An infinite buckled honeycomb sheet of BaTe, with a cell of 10 bohr and model ions

The sheet has two axes of 10 bohr at 120°, and each cell holds Ba at (1/3, 2/3, 0.95) and Te at (2/3, 1/3, −0.95), given as two fractions of those axes and a height z in bohr. The atoms are clamped model ions, with Z = 2, r_c = 2.25 for Ba, and Z = 6, r_c = 1 for Te. They repel as point charges, and attract an electron by −Z[erf(2r/r_c + 2) + erf(2r/r_c − 2)]/2r. Electrons, N = 8 per cell, move in all of three-dimensional space with kinetic energy p²/2 and repulsion 1/r (atomic units). Bound the ground-state energy per cell, e, in the limit of large periodic supercells. Then do the same for a second geometry (checkerboard sheet), with N = 8. That sheet has two perpendicular axes of 8.8 bohr, and each cell holds Ba at (0, 0, 0) and Te at (1/2, 1/2, 0), given as two fractions of those axes and a height z in bohr.

Bounds are rounded outwards (lower ones down, upper ones up). Gaps, percentages and bounds on energy differences come from the printed numbers.

From below. Replace the repulsion by erf(r/s)/r with s = 2.1, which is smaller and has a positive Fourier transform. Its energy then lies above its tangent at any reference charge (Onsager). Neutralize each ion by Gaussian clouds ∝ exp(−r²/w²), with the charges Ba 2 (w = 4.1); Te 6 (w = 1.7). The electrons become independent, and a cloud of charge q adds q erf(r/√(w² + s²))/r to its ion's potential, which makes it short-ranged:

r | 0.6 | 1 | 3 | 4 | 6
Ba | 0.42 | 0.37 | −0.12 | −0.10 | −0.022
Te | 1.2 | −0.60 | −0.23 | −0.054 | −0.0017

The constants per cell are −N/(s√π) = −2.149 for the electrons' self-energy, −6.729 for the clouds', and 0.502 from the leftover repulsions Σqq′ erfc(d/√(w² + w′² + s²))/d between sites at distance d. They come from these pairs, at unrounded d:

pair | d | number per cell | energy
Ba–Te | 6.078 | 3 | 0.474
Ba–Ba | 10.00 | 3 | 0.026
Ba–Te | 11.70 | 3 | 0.002
others | – | – | 0.0002

Neumann walls can only lower the levels, so cut space at a centred slab of thickness 13. Outside it the potential exceeds −0.035, so nothing there lies below the Fermi level, −0.220. Each screened ion's potential is negative from the walls on, so adding its mirror images lowers the potential inside and makes it periodic. Those bands are certified with 1946 cosine and plane waves, where a Schur complement for the others costs 0.0062, and on 100 k-points, where concavity in k costs 0.0070. With both allowances they sum to at least −2.537, and the occupied ones, with all but the farthest waves' part of that complement, are:

band | near k = 0 | sampled range | electrons | energy
1 | −0.568 | −0.568 to −0.566 | 2 | −1.134
2 | −0.230 | −0.247 to −0.230 | 2 | −0.484
3 | −0.230 | −0.240 to −0.230 | 2 | −0.469
4 | −0.224 | −0.224 to −0.220 | 2 | −0.442
The energies total −2.529. Concavity, the farthest waves and rounding take off another 0.008.

From above. Take Bloch orbitals that vanish on the walls (1795 waves, periodic parts frozen around each of 36 k-points). Confining the electric field to the slab can only raise its energy (Thomson), which bounds the electrostatics by an Ewald sum over mirror images, whose cores only repel. The freezing damps exchange at separation r by no more than a factor 1 − (r/28)², and what lies beyond is negative and dropped.

trial state | kinetic | ions and Hartree ≤ | exchange ≤ | e ≤ | time
unpolarized | 2.772 | −9.608 | −2.005 | −8.84 | 19 s

The lower bound depends on the clouds as follows, each with its own s. The sums list the three constants in the order above, and gaps are relative to the trial state's exchange energy.

clouds | s | constants + bands | e ≥ | gap to −8.84, over 2.005 | time
points (w = 0) | 2.7 | −1.672 − 8.358 + 0.009 − 1.919 | −11.94 | 155% | 12 s
Ba 2 (w = 4.1); Te 6 (w = 1.7) | 2.1 | −2.149 − 6.729 + 0.502 − 2.537 | −10.92 | 104% | 12 s

At fixed clouds, s trades two losses, measured here in the best trial state: the dropped repulsion erfc(r/s)/r, mirror images included, and the energy of the density's fluctuations about its mean.

s | dropped repulsion | fluctuations | constants + bands | e ≥
0.95 | 0.238 | 2.95 | −4.751 − 8.241 + 0.365 − 0.396 | −13.03
1.5 | 0.584 | 1.41 | −3.009 − 7.544 + 0.417 − 0.883 | −11.02
2.1 | 1.09 | 0.758 | −2.149 − 6.729 + 0.502 − 2.537 | −10.92
2.6 | 1.58 | 0.496 | −1.736 − 6.091 + 0.597 − 4.140 | −11.37
3.2 | 2.18 | 0.321 | −1.410 − 5.415 + 0.740 − 6.006 | −12.10

The walls can also be moved in. The spreads are the electrons' uncertified rms z.

slab | potential outside ≥ | e ≥ (Neumann) | spread | e ≤ (Dirichlet) | spread
9 | −0.18 | −11.02 | 1.75 | −8.71 | 1.63
11 | −0.078 | −10.93 | 1.70 | −8.81 | 1.75
13 | −0.035 | −10.92 | 1.67 | −8.84 | 1.82

So −10.92 ≤ e ≤ −8.84, a gap of 0.260 per electron. Per cell it is 104% of the trial exchange energy and 24% of the upper bound's size. Narrowing the slab to 9 costs 0.10 below and 0.13 above. At s = 2.1 the two losses make up 52.4% and 36.4% of the gap, and the band sum's allowances 0.6%, which leaves 10.6% for the rest.

The second sheet. With s = 2.1 and the clouds Ba 2 (w = 3.8); Te 6 (w = 1.7), the pair terms include 0.456 from 4 Ba–Te at 6.223, 0.028 from 2 Ba–Ba at 8.800 and 0.001 from 2 Ba–Ba at 12.45. In a slab of 11, the floor outside is −0.033 and the bands fill to −0.210:

band | parity | near k = 0 | sampled range | electrons | energy
1 | even in z | −0.566 | −0.566 to −0.560 | 2 | −1.126
2 | even in z | −0.226 | −0.255 to −0.226 | 2 | −0.492
3 | even in z | −0.226 | −0.251 to −0.223 | 2 | −0.465
4 | odd in z | −0.221 | −0.221 to −0.210 | 2 | −0.430
The energies total −2.513. Concavity, the farthest waves and rounding take off another 0.012.

trial state | kinetic | ions and Hartree ≤ | exchange ≤ | e ≤ | time
unpolarized | 2.859 | −9.656 | −2.050 | −8.84 | 7 s

clouds | s | constants + bands | e ≥ | gap to −8.84, over 2.050 | time
points (w = 0) | 2.6 | −1.736 − 8.680 + 0.006 − 1.537 | −11.95 | 152% | 2 s
Ba 2 (w = 3.8); Te 6 (w = 1.7) | 2.1 | −2.149 − 6.754 + 0.486 − 2.525 | −10.95 | 103% | 1 s

s | dropped repulsion | fluctuations | constants + bands | e ≥
0.95 | 0.248 | 2.91 | −4.751 − 8.271 + 0.325 − 0.353 | −13.05
1.5 | 0.611 | 1.38 | −3.009 − 7.572 + 0.385 − 0.859 | −11.06
2.1 | 1.15 | 0.736 | −2.149 − 6.754 + 0.486 − 2.525 | −10.95
2.6 | 1.67 | 0.479 | −1.736 − 6.114 + 0.603 − 4.155 | −11.41
3.2 | 2.32 | 0.309 | −1.410 − 5.435 + 0.785 − 6.082 | −12.15

slab | potential outside ≥ | e ≥ (Neumann) | spread | e ≤ (Dirichlet) | spread
7 | −0.27 | −11.24 | some at the floor | −8.54 | 1.31
9 | −0.093 | −10.98 | 1.47 | −8.78 | 1.47
11 | −0.033 | −10.95 | 1.44 | −8.84 | 1.57

So −10.95 ≤ e ≤ −8.84, a gap of 0.264 per electron. Per formula unit, the second energy minus the first lies between −2.11 and 2.08, and the upper bounds agree to these digits.